Enclosing the natural occupation numbers of umbelliferone

Umbelliferone, C₉H₆O₃, has the SMILES O=c1ccc2ccc(O)cc2o1, whose order numbers its heavy atoms. It is held planar, with these (y, z) in Å: O1 (1.40, −3.69), C2 (0.70, −2.70), C3 (−0.76, −2.68), C4 (−1.45, −1.51), C5 (−0.76, −0.25), C6 (−1.40, 1.01), C7 (−0.67, 2.18), C8 (0.74, 2.13), O9 (1.40, 3.31), C10 (1.40, 0.90), C11 (0.65, −0.28), O12 (1.33, −1.45), H on O9 (2.36, 3.15). The other hydrogens lie on the outer bisectors, with C–H = 1.09 Å. Ĥ is the Coulomb Hamiltonian of 8 of its 14 valence π electrons (76 electrons in all are frozen) in 8 orbitals: π₄² π₅² π₆² π₇² of Hartree–Fock (RHF) in 6-31G, and the lowest 4 of the 5 virtual π combinations closest to the STO-3G space. Its rounded integrals define a finite-basis problem, not the continuum one. Energies are in mEh, with totals counted from E(RHF) = −568.656 Eh. The Fock levels are π₄ −501 (25% on O12), π₅ −425 (23% on C4), π₆ −360 (35% on C10), π₇ −316 (22% on C5), π₈ 120 (25% on C4), π₉ 195 (32% on C11), π₁₀ 224 (18% on C2) and π₁₁ 335 (23% on C3). Percentages are uncertified weights of orbitals on atoms and, below, of vectors in excitations i → a of the RHF determinant (only the largest are listed).

ψ is the lowest of 1764 ¹A′ states (in Cs), and n₁ ≥ … ≥ n₈ are the eigenvalues of its spin-summed one-electron density matrix. Given sharp floors L under its energy and β under the next level, bound them from the energies E and occupations of trial states φ: configuration interaction with at most a given number of unpaired electrons, the seniority. Bounds are rounded outwards. Widths are taken from the printed bounds; other table entries, intermediate steps and diagnostics use unrounded values.

As an exception, sums of occupations come from their rounded bounds. The margin (±) from Weyl's inequality is rounded up.

The second ¹A′ level (58% π₇ → π₈), rounded down, is β = 198. A verified Cholesky factorization of Ĥ − β plus a rank-one term proves that only ψ lies below it (this step needs the whole matrix, and is not timed below). A converged Temple bound gives L ≈ −59.932. By Eckart, the angle between φ and ψ has sin²θ ≤ (E − L)/(β − L). Half of any orbital's occupation is a probability, sin²α, and no measurement separates two states by more than their angle, so α moves by at most θ. By min–max this holds for each n_k.

Seniority 4 lies 0.64538 above L, so θ ≤ arcsin √(0.64538/257.932) ≈ 0.05005. Its n₅ = 0.0636 has α = 0.1793, so ψ's lies between 2 sin²(0.1793 − θ) and 2 sin²(0.1793 + θ), in [0.033, 0.104]. Its n₄ = 1.9392 has α = 1.3955, so ψ's lies between 2 sin²(1.3955 − θ) and 2 sin²(1.3955 + θ), in [1.900, 1.969]. Weyl's inequality with the trace distance gives only n₅ = 0.0636 ± 0.101, which does not even prove it positive. The last column divides by the uncertified true n₅ = 0.0657.
φ | dimension | ms to find φ | E − L | θ ≤ | true θ (uncertified) | n₄ of φ | of ψ | n₅ of φ | of ψ | width/n₅
RHF | 1 | <0.1 | 59.9 | 0.503 | 0.29 | 2 | [1.535, 2] | 0 | [0, 0.465] | 7.1
seniority 0 | 70 | 0.4 | 41.6 | 0.414 | 0.24 | 1.9852 | [1.541, 2] | 0.0154 | [0, 0.462] | 7.0
seniority 2 | 630 | 21 | 30.4 | 0.351 | 0.20 | 1.9675 | [1.576, 2] | 0.0324 | [0, 0.424] | 6.5
seniority 4 | 1470 | 290 | 0.645 | 0.0501 | 0.022 | 1.9392 | [1.900, 1.969] | 0.0636 | [0.033, 0.104] | 1.1
seniority 6 | 1750 | 470 | 0.0841 | 0.0181 | 0.0070 | 1.9375 | [1.924, 1.950] | 0.0655 | [0.053, 0.079] | 0.40

With seniority 6's θ ≤ 0.0181:
occupation | φ's natural orbital | in φ | α | in ψ
n₁ | 79% π₄ | 1.9875 | 1.4916 | [1.981, 1.993]
n₂ | 70% π₅ | 1.9607 | 1.4301 | [1.950, 1.971]
n₃ | 84% π₆ | 1.9486 | 1.4097 | [1.936, 1.960]
n₄ | 71% π₇ | 1.9375 | 1.3931 | [1.924, 1.950]
n₅ | 90% π₈ | 0.0655 | 0.1819 | [0.053, 0.079]
n₆ | 81% π₉ | 0.0502 | 0.1591 | [0.039, 0.063]
n₇ | 55% π₁₀ | 0.0378 | 0.1380 | [0.028, 0.049]
n₈ | 60% π₁₁ | 0.0123 | 0.0784 | [0.007, 0.019]

The weak occupations, from n₅ on, add up to [0.127, 0.210], while 8 less the others gives [0.126, 0.209]. Between 0.02 and 1.98, a common rule for choosing active orbitals, lie n₂ to n₇, and provably no others. Lowering L by 0.1 would widen n₅ to [0.047, 0.086], by 1 to [0.027, 0.120] and by 10 to [0, 0.272].